Heat-bath dynamics of sequences of 4 letters with forbidden neighbours

Each site of an infinite chain holds one of a, b, c, d. There may be no string bd, cb, cc or da. All allowed configurations have equal weight. At rate 1 each site is redrawn given all the others. Bound the generator's gap Δ in equilibrium.

All bounds are rounded outwards (lower ones down, upper ones up). The percentage width comes from the printed bounds, as does the percentage after “at least”, which is rounded down.

Minus the generator is H = Σhᵢ, with projectors hᵢ = 1 − (conditional average over site i). In each context, with a dot for that site, the odds of a:b:c:d are
1:1:1:0 in a·a b·a
1:1:0:1 in a·b a·c
1:0:1:1 in a·d
1:1:0:0 in b·b b·c
1:0:1:0 in b·d
1:0:0:1 in c·b c·c c·d
0:1:1:0 in d·a
0:1:0:1 in d·b d·c
0:0:1:1 in d·d
Elsewhere its value is forced.
The moves connect all fillings of 2 or more sites, so only constants are invariant.

Path coupling gives Δ ≥ κ if a one-site difference between two copies always heals faster, by κ, than it spreads. The same update rule extends to forbidden configurations, so the copies may pass through those. The difference heals at rate 1, and spreads at the total variation by which it shifts a neighbour's law. When the site beyond is a, b, c, d, that is:
difference | left | right | worst total
a/b | 1/3, 1/3, 1/2, 1/2 | 0, 1/3, 1/3, 1/3 | 5/6
a/c | 1/3, 1/3, 1/2, 1/2 | 2/3, 1/3, 1/3, 1/3 | 7/6
a/d | 1/3, 1/3, 1/2, 1/2 | 1/3, 1/3, 1/3, 1/3 | 5/6
b/c | 0, 0, 0, 0 | 2/3, 1/2, 1/2, 1/2 | 2/3
b/d | 1/3, 1/2, 0, 1/2 | 1/3, 1/2, 1/2, 1/2 | 1
c/d | 1/3, 1/2, 0, 1/2 | 1, 1/2, 1/2, 1/2 | 3/2
So κ = 1 − 3/2 = −1/2, which fails.

H² is H plus anticommutators, and only nearby ones can be negative. They obey {hᵢ,hⱼ} ≥ −c(hᵢ + hⱼ), with c the largest canonical correlation below 1 between the two sites, given the rest. The leading cases, one for each nonzero value:
context | joint weights | c²
a··a | [[1,1,1,0], [1,1,1,0], [1,0,0,0], [0,1,1,0]] | 1/3
a··b | [[1,1,0,1], [1,1,0,0], [1,0,0,1], [0,1,0,1]] | 1/6
b··a | [[1,1,1,0], [1,1,1,0], [1,0,0,0], [0,0,0,0]] | 2/9
b··b | [[1,1,0,1], [1,1,0,0], [1,0,0,1], [0,0,0,0]] | (36x − 1)(4x − 1) = 0, x = 1/4
d··a | [[0,0,0,0], [1,1,1,0], [1,0,0,0], [0,1,1,0]] | 1/2
So c ≤ 0.708: H² ≥ (1 − 2c)H has coefficient −0.416 and fails.

The transfer matrix on a, b, c, d is [[1,1,1,1], [1,1,1,0], [1,0,0,1], [0,1,1,1]]. From x³(x − 3) = 0 its top eigenvalue is 3, with left vector (1, 1, 1, 1) and right (9, 7, 5, 6). So P(aa) = 1/9, P(ab) = 7/81, P(ac) = 5/81, P(ad) = 2/27, P(ba) = 1/9, P(bb) = 7/81, P(bc) = 5/81, P(ca) = 1/9, P(cd) = 2/27, P(db) = 7/81, P(dc) = 5/81, P(dd) = 2/27.

Upper bounds. A test function Σₓe^(ikx)uₓ gives Δ ≤ f/S, its Dirichlet form over its variance, per site. Below, [w] is 1 where the string w occurs and 0 elsewhere. For u = [c] at k = π, f sums probability × rate × |change|² over one direction of each move that contributes: a(c→a) 5/81 × 1/3 × 1; a(c→b)a 1/27 × 1/3 × 1; a(d→c)d 2/81 × 1/3 × 1; b(c→a)a 1/27 × 1/3 × 1; b(c→a)d 2/81 × 1/2 × 1; b(c→b)a 1/27 × 1/3 × 1; d(c→b)a 1/27 × 1/2 × 1; d(d→c)d 2/81 × 1/2 × 1. S is the Fourier sum of the covariances at all distances. The best few distinct bounds from each length of string, with k the best multiple of π/2 or π/3 for each u:
u | mean | covariance at distance 0, 1, … | k | S | f | Δ ≤
[c] | 5/27 | 110/729, −25/729, 5/729 | π | 170/729 | 53/486 | 159/340
[d] | 2/9 | 14/81, 2/81, 0 | 0 | 2/9 | 10/81 | 5/9
[a] − [c] | 4/27 | 362/729, −61/729, 23/729 | π | 530/729 | 181/486 | 0.513
[c] − [d] | −1/27 | 296/729, −46/729, −1/729 | π | 386/729 | 133/486 | 399/772
[ca] | 1/9 | 8/81, −1/81, 0 | π | 10/81 | 17/162 | 17/20
[dd] | 2/27 | 50/729, 14/729, 2/729 | 0 | 82/729 | 25/243 | 75/82
Optimizing u on 2, 3, 4, 5 sites (8, 24, 72, 216 parameters, 0.2 s) gives Δ ≤ 0.395, 0.38231, 0.38164, 0.38159 at k = π.

Lower bounds. Let εₘ be the least nonzero level of m consecutive terms with the worst fixed boundary. Terms more than 1 apart commute, so their products are ≥ 0, and ‖h‖ ≤ 1. Squaring the block and adding its translates, as Knabe did, then gives Δ ≥ (mεₘ − 1)/(m − 1). Gosset and Mozgunov's weights j(m + 1 − j) on the terms give (35/32)(ε₅ − 1/7) at m = 5. A semidefinite program also finds a γ for which H² − γH splits into positive m-term pieces and positive distant products, so Δ ≥ γ.
m | largest matrix | εₘ ≥ | that boundary | Knabe | Gosset–Mozgunov | unknowns in the program | γ | seconds
2 | 9 | 0.2928 | d…a | none | none | 25 | 0.238 | 0.07
3 | 27 | 0.3122 | d…a | none | 0.0169 | 328 | 0.3727 | 0.2
4 | 81 | 0.3381 | c…a | 0.117 | 0.164 | 3276 | 0.38132 | 11
5 | 243 | 0.3470 | d…a | 0.183 | 0.223 | – | not run | 0.3

So 0.38132 ≤ Δ ≤ 0.38159, a width of 0.071% of the upper bound. The level ε₅ ≤ 0.3471, with 6, 12, 19, 39, 24% of its energy on successive terms, lies at least 8.9% below Δ: the ends put it inside the bulk gap.